Pair binding on a seven-site cluster with 10 bonds in the repulsive Hubbard model, over a range of U

The seven sites have one orbital each, and the 10 bonds are 1–2–3–4, 5–6, 1–3, 1–4, 2–4, 2–5, 3–5 and 3–7. The Hamiltonian is H = −t Σ hᵢⱼ + U Σ nᵢ↑nᵢ↓, where hᵢⱼ = Σσ (c†ᵢσ cⱼσ + h.c.) hops along a bond. Here t = 1, so energies are in units of t.

E(N) is the lowest energy of this finite model with N electrons, and Δ = E(12) + E(10) − 2E(11) is negative when a pair binds. What is its sign throughout 4 ≤ U ≤ 8?

Lower bounds are rounded down, intervals where Δ's sign is proved are rounded inwards, and those that contain a change of sign outwards. Percentages come from the printed intervals.

The one-electron levels are −3.432, −1, −0.420, 0.521, 1, 1.332 and 2, so 11 free electrons leave an open shell, with one in the orbital at 1.332. Values on a grid prove nothing in between, but each E is a minimum of functions linear in U, and so is concave. It therefore lies above the chord through any two lower bounds, between their points, and below the straight line ⟨H(U)⟩ of any one trial state, whose slope is that state's number of doubly occupied sites. The lower bounds below come from verified Cholesky factorizations (the numbers of multiplets are 441 for N = 10, 147 for N = 11 and 49 for N = 12; 0.3 s in all), and the lines from the lowest state at each point, rounded upwards.

U | E(10) ≥ | line above E(10) | E(11) ≥ | line above E(11) | E(12) ≥ | line above E(12)
4 | 6.6333 | −5.7817 + 3.1038U | 11.5116 | −4.9022 + 4.1035U | 16.3956 | −3.7643 + 5.04U
4.5 | 8.1809 | −5.7129 + 3.0876U | 13.5597 | −4.8428 + 4.0895U | 18.9141 | −3.7397 + 5.0342U
6 | 12.7857 | −5.547 + 3.0555U | 19.6397 | −4.5546 + 4.0325U | 26.4558 | −3.6797 + 5.0226U
7 | 15.8343 | −5.4638 + 3.0426U | 23.6684 | −4.3315 + 4.0001U | 31.4759 | −3.6487 + 5.0179U
8 | 18.8722 | −5.3966 + 3.0337U | 27.6684 | −4.3315 + 4.0001U | 36.4919 | −3.6229 + 5.0144U

The lines above the mean of E(10) and E(12) from U = 4.5 and 6 meet at U ≈ 5.169336, at a height of 16.2659. The rival chord, under E(11), is at 16.2727 there and clears both ends too, so Δ < 0 on that whole interval. Between U = 8 and 7, the chord under the mean of E(10) and E(12) minus the line −4.3315 + 4.0001U above E(11) goes from 0.01275 to −0.0141, which gives Δ > 0 from 8 down to 7.53. Between U = 7 and 8, the chord under E(11) minus the line −4.55625 + 4.03025U above the mean of E(10) and E(12) goes from 0.0129 to −0.01735, which gives Δ < 0 from 7 up to 7.42. The points were chosen one at a time, each near the middle of a long stretch that was still open. Using every interval's chords and the lines from its two ends, they decide this much:

point added | proved | share of the range left open
4 and 8 | Δ > 0 on (4, 4.04) and (7.7, 8) | 92%
6 | Δ > 0 on (4, 4.05) and (7.59, 8); Δ < 0 on (5.25, 6.75) | 51%
4.5 | Δ > 0 on (4, 4.07) and (7.59, 8); Δ < 0 on (4.13, 6.75) | 23%
7 | Δ > 0 on (4, 4.07) and (7.53, 8); Δ < 0 on (4.13, 7.42) | 4.3%

Δ changes sign somewhere in 4.07 ≤ U ≤ 4.13. Δ changes sign somewhere in 7.42 ≤ U ≤ 7.53. Repulsion alone thus binds a pair here: at U = 6, two copies of the cluster gain at least 0.0375 (in units of t) by holding 10 and 12 electrons instead of 11 each.